Bounding an observable with 2-RDM conditions: one C=N bond and one N–O σ bond of formaldoxime

Formaldoxime (CH₃NO, SMILES C=NO). Bond lengths in Å: C–N 1.26; N–O 1.39. We keep 6 electrons in 6 localized RHF/6-31G* orbitals, and freeze the other 18. Filled in the mean field: 1 = σ(C–N), 2 = σ(N–O), 3 = π(C–N). Empty: 4 = π*(C–N), 5 = σ*(N–O), 6 = σ*(C–N).

H = Σ h_pq E_pq + ½ Σ (pq|rs)(E_pq E_rs − δ_qr E_ps), where E_pq = a_p†a_q + b_p†b_q, and a and b annihilate up and down electrons. Our bounds are for this finite model, defined by these rounded integrals, with h_pq = h_qp, (pq|rs) = (qp|rs) = (rs|pq) and all others zero. Repulsion integrals under 10 were replaced by their mean field. All energies are in millihartree.
h11 = −3937, h22 = −3444, h33 = −2879, h44 = −2539, h55 = −2596, h66 = −2354, h12 = −188, h15 = −57, h16 = 315, h25 = −382, h26 = 59, h34 = 367, h56 = 77
(11|11) = 854, (11|22) = 462, (11|33) = 584, (11|44) = 560, (11|55) = 515, (11|66) = 737, (22|22) = 798, (22|33) = 411, (22|44) = 417, (22|55) = 723, (22|66) = 437, (33|33) = 513, (33|44) = 508, (33|55) = 442, (33|66) = 547, (44|44) = 531, (44|55) = 452, (44|66) = 554, (55|55) = 726, (55|66) = 489, (66|66) = 698
(12|12) = 19, (13|13) = 76, (14|14) = 27, (15|15) = 30, (16|16) = 158, (23|23) = 13, (24|24) = 13, (25|25) = 203, (26|26) = 14, (34|34) = 153, (35|35) = 16, (36|36) = 32, (45|45) = 20, (46|46) = 42, (56|56) = 27
(11|15) = −10, (11|16) = −64, (11|25) = 131, (11|26) = −24, (11|34) = −52, (22|12) = 34, (22|15) = 44, (22|16) = −95, (22|25) = −41, (22|34) = −121, (22|56) = −13, (33|16) = −36, (33|25) = 98, (33|26) = −12, (33|34) = −44, (44|16) = −25, (44|25) = 95, (44|26) = −10, (44|34) = −28, (55|12) = 24, (55|15) = 29, (55|16) = −121, (55|34) = −139, (66|15) = −11, (66|16) = −38, (66|25) = 124, (66|26) = −18, (66|34) = −28
(12|15) = 22, (12|16) = −13, (12|25) = 13, (12|26) = −11, (12|34) = −12, (12|56) = −17, (13|14) = −12, (13|23) = 10, (13|24) = −13, (13|35) = 10, (13|45) = −13, (13|46) = 51, (14|36) = 28, (15|26) = −14, (15|56) = −24, (16|25) = −53, (16|34) = 119, (16|56) = −12, (23|24) = −12, (23|35) = 13, (23|45) = −15, (24|35) = −13, (24|45) = 14, (25|34) = −52, (25|56) = 11, (26|34) = −10, (26|56) = 17, (34|56) = −12, (35|45) = −17

We want two-sided bounds on A = E43, the one-electron density matrix element between π(C–N) and π*(C–N), in the lowest singlet. Which conditions matter for it? The variational 2-RDM (two-electron reduced density matrix) lower bound, or bootstrap, is a semidefinite program. Its unknowns are the one- and two-body moments (expectation values), and it minimizes ⟨H⟩ under conditions that the true state meets. The moments that it finds, the minimizer, need not be those of any state. They can be taken real, and averaged over spin rotations and the changes of orbitals' signs that leave H unchanged. We start with the sum rules ⟨N⟩ = 6, ⟨E_pq N⟩ = 6⟨E_pq⟩ and ⟨S²⟩ = 0, and with ⟨O†O⟩ ≥ 0 for every O that removes two electrons (the P condition), adds two (Q) or moves one (G). To bound A, we minimize ⟨A⟩ or ⟨−A⟩ instead, with the ceiling ⟨H⟩ ≤ −12826.15, which is just above the energy of the trial state. At each step we try further conditions, going on to larger ones, up to a limit, if none gains much. We shortlist them by their results, and from that list keep the cheapest that narrows the range at least two thirds as much as the best. Tables also give the gain in the energy bound.

For orbital 1, say, α1 = a1†a1, β1 = b1†b1, α1′ = 1 − α1, n1 = E11, m1 = 2 − n1, S1 is its spin, and z1, s1 and d1 project on zero, single and double occupation. A configuration lists the number of electrons in each orbital. We compare with a trial state, here the lowest singlet eigenvector, at −12826.156. Its main configurations, with their weights rounded down, are 222000 94.4%, 220200 3.0%, 202020 1.0%, 121101 0.76%, 022002 0.23%, 211110 0.19%. Numbers are computed in floating point unless they are called proved. Proved bounds are rounded outwards. Unproved energies and gains can be off by 1 in their last digit, as we round them so that they add up. Working uses the printed numbers, an expectation value given without working uses the unrounded moments, and a 0 may be a small number rounded.

The trial state has ⟨A⟩ = 0.0083. Adding λA to H, made Hermitian, would change its energy by λ⟨A⟩ − ½χλ² to second order, with χ = 1.33 per hartree. So actual states with a small extra energy g can shift ⟨A⟩ by about √(2χg). P, Q and G bound the energy by −12830.880, which is g = 4.730 below the ceiling, and that suggests a range of ±0.1122. Diagonalizing H + λA for all λ shows that actual singlet states within that g shift it by −0.1126 and +0.1118 at most.

Step 1. The range is −0.1034 to 0.1208, a width of 0.2242. We always look at the end that is further from the trial state's value. Here that is the upper end, the minimizer of ⟨−A⟩. We show a few of the moments, rounded, in units of 10⁻⁴. We mostly pick ones that differ a lot from the trial state's, or that A or a test below depends on.
moment | meaning | trial state | minimizer
d5 | σ*(N–O) doubly occupied | 108 | 128
n4 | electrons in π*(C–N) | 727 | 846
S1·S5 | spin correlation of σ(C–N) and σ*(N–O) | 2 | 11
S3·S4 | spin correlation of π(C–N) and π*(C–N) | −50 | −123
E43 | an electron from π(C–N) to π*(C–N) | 83 | 1208
E43m3 | an electron from π(C–N) to π*(C–N), times holes in π(C–N) | −22 | −245
E61E43 | electrons from σ(C–N) to σ*(C–N) and from π(C–N) to π*(C–N) | −1561 | −1655
Against the trial state, the minimizer changes the terms of H that move no electrons by +10.59. Among the others, it saves most on moving two electrons from σ(C–N) and π(C–N) to π*(C–N) and σ*(C–N) (−2.57), then a pair from σ(N–O) to σ*(N–O) (−2.22), then a pair from σ(C–N) to σ*(C–N) (−1.59).
With K = n4 + n5 + n6 electrons excited, ⟨K(K − 1)⟩/⟨K⟩ would be 1 for double excitations alone. It is 1.06 in the trial state and 1.25 in the minimizer, whose excitations come in larger bunches.

In the first two steps we search separately for broken equations ⟨[H, E_pq]⟩ = 0, and may reserve a numbered test for one of them, even if other kinds of test promise more. To find the other numbered tests, we scan thousands of simple inequalities at the minimizer, and pick a few that it breaks, favouring short ones with a large estimated gain. For contrast, we sometimes add one that it meets.

(1) An eigenstate's energy doesn't change to first order when π*(C–N) is rotated into π(C–N), so ⟨[H, E34]⟩ = 0. We write out the commutator's largest terms, with the moments as plain numbers, and add the others last.
⟨[H, E34]⟩ = ⟨−654 E43 − 397 E61 + 301 E43m3 + 261 n5 + 283 E43n4 − 230 m2 − 16 E43² + …⟩ = −654(0.1208) − 397(−0.0233) + 301(−0.0245) + 261(0.0272) + 283(−0.0245) − 230(0.0269) − 16(−0.3419) + (−0.01) ≈ −77.69, which is impossible.

(2) The spin of σ(C–N) can couple to σ*(N–O) only while that holds one electron, and S1·S5 is −¾ in a singlet and ¼ in a triplet. So S1·S5 ≤ ¼ s5.
⟨¼ s5 − S1·S5⟩ = ¼(15) − 11 = −7.25, which is impossible. The trial state gives 5.1.

(3) W = S4·S5 − 2 S1·S5 vanishes unless σ*(N–O) has an unpaired electron. If only orbital 4 has one too, W ≥ −¾, and if only 1 has, W ≥ −½. If both have, W is −¼ in the quartet and ¼ ± ½√7 in the doublets. So, rounding down, W ≥ −(9/8) s5.
⟨(9/8) s5 + S4·S5 − 2 S1·S5⟩ = (9/8)(15) + (−13) − 2(11) ≈ −18.1, which is impossible. The trial state gives 15.8.

Erdahl's T1 condition is ⟨O†O + OO†⟩ ≥ 0 for any sum O of products of three annihilators. The three-body terms cancel. T2 is like T1, but for products of a creator followed by two annihilators. Braces limit O to some orbitals. Three sets in braces give the orbitals for each of O's three factors. Doublet or quartet limits O to that spin. We can ask that a few orbitals have a positive reduced density matrix, with only the electron numbers and spins that the other orbitals can complete. Its higher moments are new unknowns, shared with any other condition on those orbitals. The Brillouin conditions are ⟨[H, E_pq]⟩ = 0, which holds in any eigenstate. The stability condition is ⟨[O†, [H, O]]⟩ ≥ 0 for every combination O of the E_pq, which keeps N and S and so can't lower the energy.
A condition's cost is its number of Lagrange multipliers: one for an equation or inequality, and r(r + 1)/2 for each spin block with r rows, which makes 2034 for P, Q and G.
To search for good orbitals for a type of condition, we estimate the gains of many choices for the end that we look at, solve with up to three of the most promising, and list the best for that end. Other candidates may just take the orbitals of a numbered test. In all we solve with 17 conditions, and list 10.
condition | cost | energy gain | least ⟨A⟩ | greatest ⟨A⟩ | width
(1) alone | 1 | 0.000 | −0.0362 | 0.0535 | 0.0897
(3) alone | 1 | 0.060 | −0.1030 | 0.1201 | 0.2231
Brillouin conditions | 15 | 0.000 | −0.0141 | 0.0322 | 0.0463
density matrix of {1,5} | 15 | 0.028 | −0.1033 | 0.1204 | 0.2237
T1 on {1,2,5} | 37 | 0.262 | −0.1011 | 0.1168 | 0.2179
quartet T2 on {2,3,5} | 45 | 0.073 | −0.1023 | 0.1181 | 0.2204
T2 on {1,3,4,6}†{5}{2,5} | 88 | 0.361 | −0.1001 | 0.1153 | 0.2154
density matrix of {1,4,5} | 105 | 0.169 | −0.1021 | 0.1189 | 0.2210
T1 on {1,2,3}{1,2,3}{4,5,6} | 423 | 2.251 | −0.0787 | 0.0926 | 0.1713
stability condition | 666 | 0.000 | −0.1034 | 0.1208 | 0.2242
The Brillouin conditions close 0% of the energy gap, but 79% of the range. We keep (1) alone.

Step 2. We look at the upper end, the minimizer of ⟨−A⟩.
moment | meaning | trial state | minimizer
m1n6 | holes in σ(C–N) times electrons in σ*(C–N) | 192 | 253
m2n4 | holes in σ(N–O) times electrons in π*(C–N) | 42 | 139
E43 | an electron from π(C–N) to π*(C–N) | 83 | 535
E61 | an electron from σ(C–N) to σ*(C–N) | 15 | −609
E61E43 | electrons from σ(C–N) to σ*(C–N) and from π(C–N) to π*(C–N) | −1561 | −1693
⟨K(K − 1)⟩/⟨K⟩ is 1.33, against 1.06 in the trial state.

(4) An eigenstate's energy doesn't change to first order when σ(C–N) is rotated into σ*(C–N), so ⟨[H, E61]⟩ = 0.
⟨[H, E61]⟩ = ⟨1707 E61 + 397 E43 − 181 E52 − 218 n5 + 72 m3 + 179 m2 + 24 E61E43 + …⟩ = 1707(−0.0609) + 397(0.0535) − 181(0.0379) − 218(0.0281) + 72(0.0806) + 179(0.0281) + 24(−0.1693) + (−6.3) ≈ −95.23, which is impossible.

(5) Let T = S2 + S3 + S5, the spin of σ(N–O), π(C–N) and σ*(N–O), and X = s3 − s2 − s5. If just 3 is singly occupied, X = 1 and a spin is left over, so T² ≥ ¾. Otherwise X ≤ 0. So T² ≥ ¾X.
⟨T² − ¾X⟩ = ⟨(3/2) s2 + (3/2) s5 + 2 S2·S3 + 2 S2·S5 + 2 S3·S5⟩ = (3/2)(28) + (3/2)(21) + 2(−14) + 2(−13) + 2(1) = 21.5, so it holds. The trial state gives 51.

(6) An odd number of electrons in σ(C–N), π(C–N) and σ*(C–N) leaves a net spin. With Y = m1 + m3 − n6 − 1 and T = S1 + S3 + S6, Y + 2Tz is odd, so its square is at least 1, and averaging over rotations gives 3Y² + 4T² ≥ 3.
⟨Y²⟩ = ⟨1 − m1 − m3 + 3 n6 + 2 z1 + 2 z3 + 2 d6 + 2 m1m3 − 2 m1n6 − 2 m3n6⟩ = 10000 − 182 − 806 + 3(183) + 2(39) + 2(353) + 2(37) + 2(123) − 2(253) − 2(151) = 9857
⟨T²⟩ = ⟨¾ s1 + ¾ s3 + ¾ s6 + 2 S1·S3 + 2 S1·S6 + 2 S3·S6⟩ = ¾(104) + ¾(100) + ¾(109) + 2(−41) + 2(−66) + 2(30) ≈ 81
⟨3Y² + 4T² − 3⟩ = 3(9857) + 4(81) − 30000 = −105, which is impossible. The trial state gives 37.

T2′ extends T2 by letting each of its two squares add its own single annihilators, on any of the same orbitals, to O.
We solve with 13 conditions, and list 8.
condition | cost | energy gain | least ⟨A⟩ | greatest ⟨A⟩ | width
(4) alone | 1 | 0.000 | −0.0195 | 0.0371 | 0.0566
Brillouin conditions | 15 | 0.000 | −0.0141 | 0.0322 | 0.0463
(6) for every choice of orbitals | 20 | 0.056 | −0.0362 | 0.0531 | 0.0893
density matrix of {1,3,6} | 105 | 0.350 | −0.0349 | 0.0518 | 0.0867
density matrix of {1,2,5} | 105 | 0.392 | −0.0349 | 0.0512 | 0.0861
T1 on {2,3}{2,4,5}{3,4,5} | 181 | 0.962 | −0.0316 | 0.0482 | 0.0798
T2′ on {1,2,5} | 606 | 0.318 | −0.0353 | 0.0515 | 0.0868
stability condition | 666 | 0.000 | −0.0362 | 0.0535 | 0.0897
We keep (4) alone.

Step 3. We look at the upper end, the minimizer of ⟨−A⟩.
moment | meaning | trial state | minimizer
d6 | σ*(C–N) doubly occupied | 29 | 39
n4 | electrons in π*(C–N) | 727 | 895
E43 | an electron from π(C–N) to π*(C–N) | 83 | 371
E43² | a pair from π(C–N) to π*(C–N) | −3457 | −3777
E32E54 | electrons from σ(N–O) to π(C–N) and from π*(C–N) to σ*(N–O) | 254 | 409
⟨K(K − 1)⟩/⟨K⟩ is 1.36, against 1.06 in the trial state.

(7) This tests the amplitude for moving two electrons from σ(N–O) and π*(C–N) to π(C–N) and σ*(N–O) with the T2 operators u = E32a5, v = E35a2 and w = E45a5, writing (u,v) for ⟨u†v + vu†⟩.
(u,u) = ⟨m2 − ½ m2m3 − ½ m2n5 + ½ m3n5 − 2 S2·S3⟩ = 300 − ½(130) − ½(557) + ½(108) − 2(−14) = 38.5
(v,v) = ⟨m2 − ½ m2m3 − ½ m2n5 + ½ m3n5 − 2 S3·S5⟩ = 300 − ½(130) − ½(557) + ½(108) − 2(2) = 6.5
(w,w) = ⟨½ n4 + d5 − ½ n4n5⟩ = ½(895) + 133 − ½(124) = 518.5
(u,v) = ⟨−½ m2 + ¼ m2m3 + ¼ m2n5 − ¼ m3n5 + S2·S3 − S2·S5 + S3·S5⟩ = −½(300) + ¼(130) + ¼(557) − ¼(108) + (−14) − (−22) + 2 = 4.75
(u,w) = ⟨½ E32E54⟩ = ½(409) = 204.5
(v,w) = ⟨−½ E32E54 − ½ E52E34⟩ = −½(409) − ½(−226) = −91.5
For O = 2u − v − w, (O,O) = 4(38.5) + 6.5 + 518.5 − 4(4.75) − 4(204.5) + 2(−91.5) = −341, which is impossible. The trial state gives 121.

(8) The spin of σ*(C–N) can't pair fully with σ(C–N) and π*(C–N) at once. They have spin j ≤ 1, and its product with a spin ½ is at least −(j + 1)/2. So S6·(S1 + S4) ≥ −s6.
⟨s6 + S1·S6 + S4·S6⟩ = 98 + (−57) + (−47) = −6, which is impossible. The trial state gives 6.1.

We solve with 13 conditions, and list 8.
condition | cost | energy gain | least ⟨A⟩ | greatest ⟨A⟩ | width
(7) alone | 1 | 0.128 | −0.0194 | 0.0359 | 0.0553
(7) with any coefficients | 6 | 0.172 | −0.0193 | 0.0358 | 0.0551
Brillouin conditions | 15 | 0.000 | −0.0141 | 0.0322 | 0.0463
(8) for every choice of orbitals | 60 | 0.253 | −0.0189 | 0.0369 | 0.0558
density matrix of {1,4,6} | 105 | 0.362 | −0.0189 | 0.0357 | 0.0546
T2 on {2,5}†{3,4}{1,2,5,6} | 664 | 1.102 | −0.0152 | 0.0320 | 0.0472
density matrix of {1,2,5,6} | 860 | 2.150 | −0.0115 | 0.0288 | 0.0403
T2′ on {2,5}†{2,3,4,5}{2,3,4,5} | 898 | 1.189 | −0.0157 | 0.0327 | 0.0484
We keep the density matrix of {1,2,5,6}.

Step 4. We look at the upper end, the minimizer of ⟨−A⟩.
moment | meaning | trial state | minimizer
n4 | electrons in π*(C–N) | 727 | 835
m3n4 | holes in π(C–N) times electrons in π*(C–N) | 1349 | 1609
n4n6 | electrons in π*(C–N) times electrons in σ*(C–N) | 90 | 150
E43 | an electron from π(C–N) to π*(C–N) | 83 | 288
E43² | a pair from π(C–N) to π*(C–N) | −3457 | −3702
⟨K(K − 1)⟩/⟨K⟩ is 1.28, against 1.06 in the trial state.

(9) This tests a diagonal element of T2 on π(C–N), π*(C–N) and σ*(C–N), with u = E63a4.
(u,u) = ⟨n4 − ½ m3n4 + ½ m3n6 − ½ n4n6 − 2 S3·S6⟩ = 835 − ½(1609) + ½(150) − ½(150) − 2(29) = −27.5, which is impossible. The trial state gives 18.6.

(10) This tests the amplitude for moving two electrons from σ(N–O) and π*(C–N) to π(C–N) and σ*(N–O) with the T1 operators u = b2a3a4, v = a2b2a5 and w = a3b3a5.
(u,u) = ⟨β2α3α4 + β2′α3′α4′⟩ = ⟨½ n4 + ¼ m2m3 − ¼ m2n4 − ¼ m3n4 − ⅓ S2·S3 − ⅓ S2·S4 + ⅓ S3·S4⟩ = ½(835) + ¼(136) − ¼(136) − ¼(1609) − ⅓(−13) − ⅓(11) + ⅓(−36) ≈ 3.9
(v,v) = ⟨α2β2α5 + α2′β2′α5′⟩ = ⟨½ n5 + z2 − ½ m2n5⟩ = ½(279) + 118 − ½(509) = 3
(w,w) = ⟨α3β3α5 + α3′β3′α5′⟩ = ⟨½ n5 + z3 − ½ m3n5⟩ = ½(279) + 387 − ½(109) = 472
(u,v) = ⟨−a2†a5†a4a3⟩ = ⟨−⅙ E23E54 + ⅙ E53E24⟩ = −⅙(10) + ⅙(16) = 1
(u,w) = ⟨−a5†b3†b2a4⟩ = ⟨−⅓ E32E54 − ⅙ E52E34⟩ = −⅓(354) − ⅙(−245) ≈ −77
(v,w) = ⟨a3†b3†b2a2⟩ = ⟨½ E32²⟩ = ½(94) = 47
For O = 5u − 3v + w, (O,O) = 25(3.9) + 9(3) + 472 − 30(1) + 10(−77) − 6(47) = −485.5, which is impossible. The trial state gives 221.

We solve with 16 conditions, and list 9.
condition | cost | energy gain | least ⟨A⟩ | greatest ⟨A⟩ | width
(10) alone | 1 | 0.445 | −0.0103 | 0.0272 | 0.0375
(9) alone | 1 | 0.090 | −0.0109 | 0.0281 | 0.0390
T2 on {6}†{3}{4} | 4 | 0.109 | −0.0108 | 0.0281 | 0.0389
Brillouin conditions | 15 | 0.000 | −0.0073 | 0.0249 | 0.0322
T1 on {2,3}{2,3}{4,5} | 39 | 0.565 | −0.0094 | 0.0267 | 0.0361
density matrix of {3,4,6} | 105 | 0.298 | −0.0099 | 0.0265 | 0.0364
T1 on {1,3,4}{1,3,4}{3,4,5,6} | 379 | 0.542 | −0.0089 | 0.0250 | 0.0339
T1 on {1,2,3,4,6} | 875 | 0.983 | −0.0073 | 0.0226 | 0.0299
T2 on {2,3,4,5}†{4,5}{2,3,4,5} | 1386 | 0.740 | −0.0084 | 0.0259 | 0.0343
We keep the Brillouin conditions.

Step 5. We look at the upper end, the minimizer of ⟨−A⟩.
moment | meaning | trial state | minimizer
m3 | holes in π(C–N) | 730 | 881
n4 | electrons in π*(C–N) | 727 | 881
m3n4 | holes in π(C–N) times electrons in π*(C–N) | 1349 | 1705
E43 | an electron from π(C–N) to π*(C–N) | 83 | 249
E43² | a pair from π(C–N) to π*(C–N) | −3457 | −3810
⟨K(K − 1)⟩/⟨K⟩ is 1.31, against 1.06 in the trial state.

(11) This tests the amplitude for moving two electrons from σ(N–O) and π*(C–N) to π(C–N) and σ*(N–O) with the T2 operators u = b2†a2a5, v = b2†a3a4 and w = b3†a2a4.
(u,u) = ⟨α2β2′α5 + α2′β2α5′⟩ = ⟨½ m2 − z2 + ⅔ S2·S5⟩ = 6
(v,v) = ⟨β2′α3α4 + β2α3′α4′⟩ = ⟨½ m3 − ¼ m2m3 + ¼ m2n4 − ¼ m3n4 + ⅓ S2·S3 + ⅓ S2·S4 + ⅓ S3·S4⟩ = 3
(w,w) = ⟨α2β3′α4 + α2′β3α4′⟩ = ⟨½ m2 − ¼ m2m3 − ¼ m2n4 + ¼ m3n4 + ⅓ S2·S3 + ⅓ S2·S4 + ⅓ S3·S4⟩ = 478
(u,v) = ⟨a2†a5†a4a3⟩ = ⟨⅙ E23E54 − ⅙ E53E24⟩ = −1
(u,w) = ⟨−a5†b3†b2a4⟩ = ⟨−⅓ E32E54 − ⅙ E52E34⟩ = −84
(v,w) = ⟨−a3†b3†b2a2⟩ = ⟨−½ E32²⟩ = −46
For O = 5u + 3v + w, (O,O) = 25(6) + 9(3) + 478 + 30(−1) + 10(−84) + 6(−46) = −491, which is impossible. The trial state gives 192.

We solve with 11 conditions, and list 6.
condition | cost | energy gain | least ⟨A⟩ | greatest ⟨A⟩ | width
(11) with any coefficients | 6 | 0.446 | −0.0066 | 0.0236 | 0.0302
density matrix of {3,4,6} | 105 | 0.298 | −0.0060 | 0.0228 | 0.0288
stability condition | 666 | 0.000 | −0.0073 | 0.0249 | 0.0322
T1 on {1,2,3,4,6} | 875 | 0.983 | −0.0038 | 0.0193 | 0.0231
T1 on {2,3,6}{1,3,4,5}{2,3,4,5,6} | 1843 | 1.562 | −0.0007 | 0.0174 | 0.0181
T2 on {1,3,4,6}†{1,3,4}{3,4,6} | 1896 | 0.601 | −0.0046 | 0.0210 | 0.0256
We keep T1 on {2,3,6}{1,3,4,5}{2,3,4,5,6}.

Step 6. We look at the upper end, the minimizer of ⟨−A⟩.
moment | meaning | trial state | minimizer
m3 | holes in π(C–N) | 730 | 809
n4 | electrons in π*(C–N) | 727 | 804
E43 | an electron from π(C–N) to π*(C–N) | 83 | 174
E43² | a pair from π(C–N) to π*(C–N) | −3457 | −3645
E61E43 | electrons from σ(C–N) to σ*(C–N) and from π(C–N) to π*(C–N) | −1561 | −1613

We solve with 11 conditions, and list 6.
condition | cost | energy gain | least ⟨A⟩ | greatest ⟨A⟩ | width
quartet T2 on {1,2,3,6} | 300 | 0.028 | −0.0005 | 0.0173 | 0.0178
doublet T1 on {1,2,3,4,6} | 820 | 0.050 | −0.0003 | 0.0170 | 0.0173
T1 on {1,2,3,4,6} | 875 | 0.050 | −0.0003 | 0.0170 | 0.0173
density matrices of {1,3,4,5} and {1,3,4,6} | 1720 | 0.313 | 0.0011 | 0.0157 | 0.0146
all of T1 | 2695 | 0.152 | 0.0004 | 0.0165 | 0.0161
T2′ on {1,2,4,5,6}†{3,4,6}{1,2,3,4} | 7363 | 0.408 | 0.0015 | 0.0154 | 0.0139
We keep the density matrices of {1,3,4,5} and {1,3,4,6}.

For comparison, we add whole conditions to P, Q and G in place of ours.
condition | cost | energy gap | width | width with the Brillouin conditions too
all of T1 | 2695 | 1.121 | 0.1090 | 0.0184
all of T2′ | 30201 | 0.132 | 0.0382 | 0.0063

For the conditions that we kept, the Lagrange multipliers write A and −A as constants plus terms with nonnegative expectation values (sum-of-squares certificates, too long to print). Rounding them and the trial state, checking in exact arithmetic and rounding the result outwards proves 0.0011 ≤ ⟨A⟩ ≤ 0.0157.